22 strictly correlated electrons in a three-dimensional harmonic dot

In continuous three-dimensional space, 22 electrons have the angle-averaged density ρ of oscillator orbitals of unit length, with four internal states. By radial nodes and angular momentum, the occupations are 4 in (0, 0), 12 in (0, 1), 4 in (1, 0) and 2 in (0, 2). Pairs at distance d repel with w = 1/d. V is the least mean repulsion of any plan, a joint distribution of the 22 positions with density ρ.

Bounds on V and on integrals are rounded outwards (lower ones down, upper ones up), and percentages come from the printed numbers unless stated otherwise. The tangent's constant term is rounded down.

For a closed-form bound, project each position stereographically to a unit vector X in four dimensions, with r = 1.3 on the equator. Then 1/d = cc′/|X − X′| for c² = 2.6/(1.69 + r²). By its tangent in |X − X′|² near 1.45², 1/|X − X′| is at least 0.7064 + 0.328 X·X′. The pair sums are squares of Σc and ΣcX less self-terms, and a mean square is at least the squared mean. With ∫ρc ≥ 18.32, ∫ρc² ≤ 15.93 and |∫ρcX| ≥ 0.38, this gives V ≥ ½[0.7064(18.32² − 15.93) + 0.328(0.38² − 15.93)] ≥ 110.

Upper bounds. The mean number N(r) within r is 1, 2, … at r = 0.538, 0.700, 0.824, 0.928, 1.02, 1.11, 1.19, 1.27, 1.34, 1.41, 1.48, 1.56, 1.63, 1.70, 1.78, 1.86, 1.95, 2.05, 2.16, 2.31, 2.52. Cut ρ into 2200 thin shells of equal weight, deal them into 100 equally likely configurations, optimize each one's angles and rotate it at random. Placing electrons at N(r) = t, 1 + t, 2 + t, … for 0 < t < 1 gives V ≤ 121.051, the zigzag t, 2 − t, 2 + t, 4 − t, 4 + t, … gives 120.981, and annealing the deal gives 120.932 (14 s).

Lower bounds. Suppose w ≥ g = u(r) + u(r′) + Σ_{l≤L} K_l(r, r′) P_l(cos θ) at all radii and mutual angles θ, where each kernel K_l is positive semidefinite. Summed over all pairs and self-pairs, its term is a sum of squared multipole moments, which average at least those of ρ (zero for l > 0). So V ≥ 21∫ρu + ½∬ρρK₀ − ½Σ∫ρK_l(r, r). A semidefinite program finds g in 22 radial splines, and interval arithmetic checks it everywhere, lowering it slightly where needed. Gaps to the best plan are relative to its repulsion:
L | unknowns | V ≥ | gap | time | g at r = r′ = 1.5
0 | 253 | 84.039 | 31% | 5 s | 0.333
1 | 506 | 110.969 | 8.2% | 9 s | 0.471 + 0.215 cos θ
2 | 759 | 117.010 | 3.2% | 11 s | 0.514 + 0.280 cos θ + 0.099 P₂
3 | 1012 | 119.851 | 0.89% | 13 s | 0.546 + 0.340 cos θ + 0.170 P₂ + 0.067 P₃
4 | 1265 | 120.609 | 0.27% | 18 s | 0.561 + 0.372 cos θ + 0.213 P₂ + 0.102 P₃ + 0.032 P₄
6 | 1771 | 120.811 | 0.10% | 28 s | 0.571 + 0.392 cos θ + 0.241 P₂ + 0.128 P₃ + 0.055 P₄ + 0.015 P₅
8 | 2277 | 120.815 | 0.097% | 33 s | 0.571 + 0.391 cos θ + 0.240 P₂ + 0.128 P₃ + 0.054 P₄ + 0.015 P₅
Terms of g under 0.0005 in size are left out.

So 120.815 ≤ V ≤ 120.932. What follows is uncertified. In the best plan, multipole fluctuations account for 2% of the unrounded gap (l = 1), 4% (l = 2), 6% (l = 3), 9% (l = 4) and 4% (l = 5). The rest is any other l, w − g on the plan's pairs, and discretization.

The bound's derivative approximates the Kantorovich potential v = δV/δρ; a trap −v would balance the repulsion. The last three columns are averages over the best plan, for an electron at r and for the count within r:
r | N(r) | ρ | v − v(2.9) | r² × outward force | distance to nearest neighbour | count's variance
0.3 | 0.19 | 1.6 | 8.86 | 0.15 | 0.98 | 0.2
0.45 | 0.61 | 1.5 | 8.54 | 0.49 | 0.98 | 0.2
0.81 | 2.88 | 1.1 | 7.39 | 2.46 | 1.0 | 0.6
1 | 4.76 | 0.87 | 6.64 | 4.13 | 1.1 | 0.2
1.2 | 7.14 | 0.71 | 5.79 | 6.25 | 1.1 | 1.1
1.4 | 9.83 | 0.56 | 4.92 | 8.46 | 1.1 | 1.2
1.6 | 12.62 | 0.43 | 4.07 | 10.66 | 1.2 | 1.1
1.7 | 13.98 | 0.37 | 3.66 | 11.62 | 1.2 | 2.5
1.9 | 16.47 | 0.25 | 2.89 | 13.36 | 1.3 | 0.2
2.2 | 19.30 | 0.12 | 1.86 | 15.44 | 1.5 | 0.7
2.7 | 21.48 | 0.022 | 0.462 | 17.60 | 1.7 | 0.4
2.9 | 21.77 | 0.0094 | 0 | 18.17 | 1.9 | 0.2

How closely the rounded series for g follow w at r = r′ = 1.5 (rounded and not yet lowered, they can slightly exceed it):
θ | w | L = 1 | L = 2 | L = 4 | L = 8
15° | 2.554 | 0.679 | 0.874 | 1.216 | 1.313
30° | 1.288 | 0.657 | 0.818 | 1.050 | 1.099
45° | 0.871 | 0.623 | 0.737 | 0.846 | 0.857
60° | 0.667 | 0.579 | 0.642 | 0.667 | 0.666
75° | 0.548 | 0.527 | 0.547 | 0.542 | 0.545
90° | 0.471 | 0.471 | 0.465 | 0.467 | 0.471
105° | 0.420 | 0.415 | 0.402 | 0.419 | 0.421
120° | 0.385 | 0.364 | 0.362 | 0.384 | 0.385
150° | 0.345 | 0.285 | 0.333 | 0.340 | 0.345
180° | 0.333 | 0.256 | 0.333 | 0.332 | 0.331

Each program's dual is a relaxed pair distribution. In any plan 22 + 2⟨Σ_{i<j} P_l(cos θ)⟩ is a mean square, but these distributions need to keep it nonnegative only for l ≤ L:
l | L = 1 | L = 2 | L = 4 | L = 8 | plan
1 | 0.1 | 0.1 | 0.2 | 0.2 | 0.2
2 | −204 | 1.3 | 0.2 | 0.4 | 0.4
3 | 53 | −206 | 2.3 | 0.7 | 2.3
4 | 186 | 177 | 8 | 10 | 9
5 | −16 | 14 | −67 | 2.8 | 2.7
6 | −105 | 152 | 129 | 10 | 18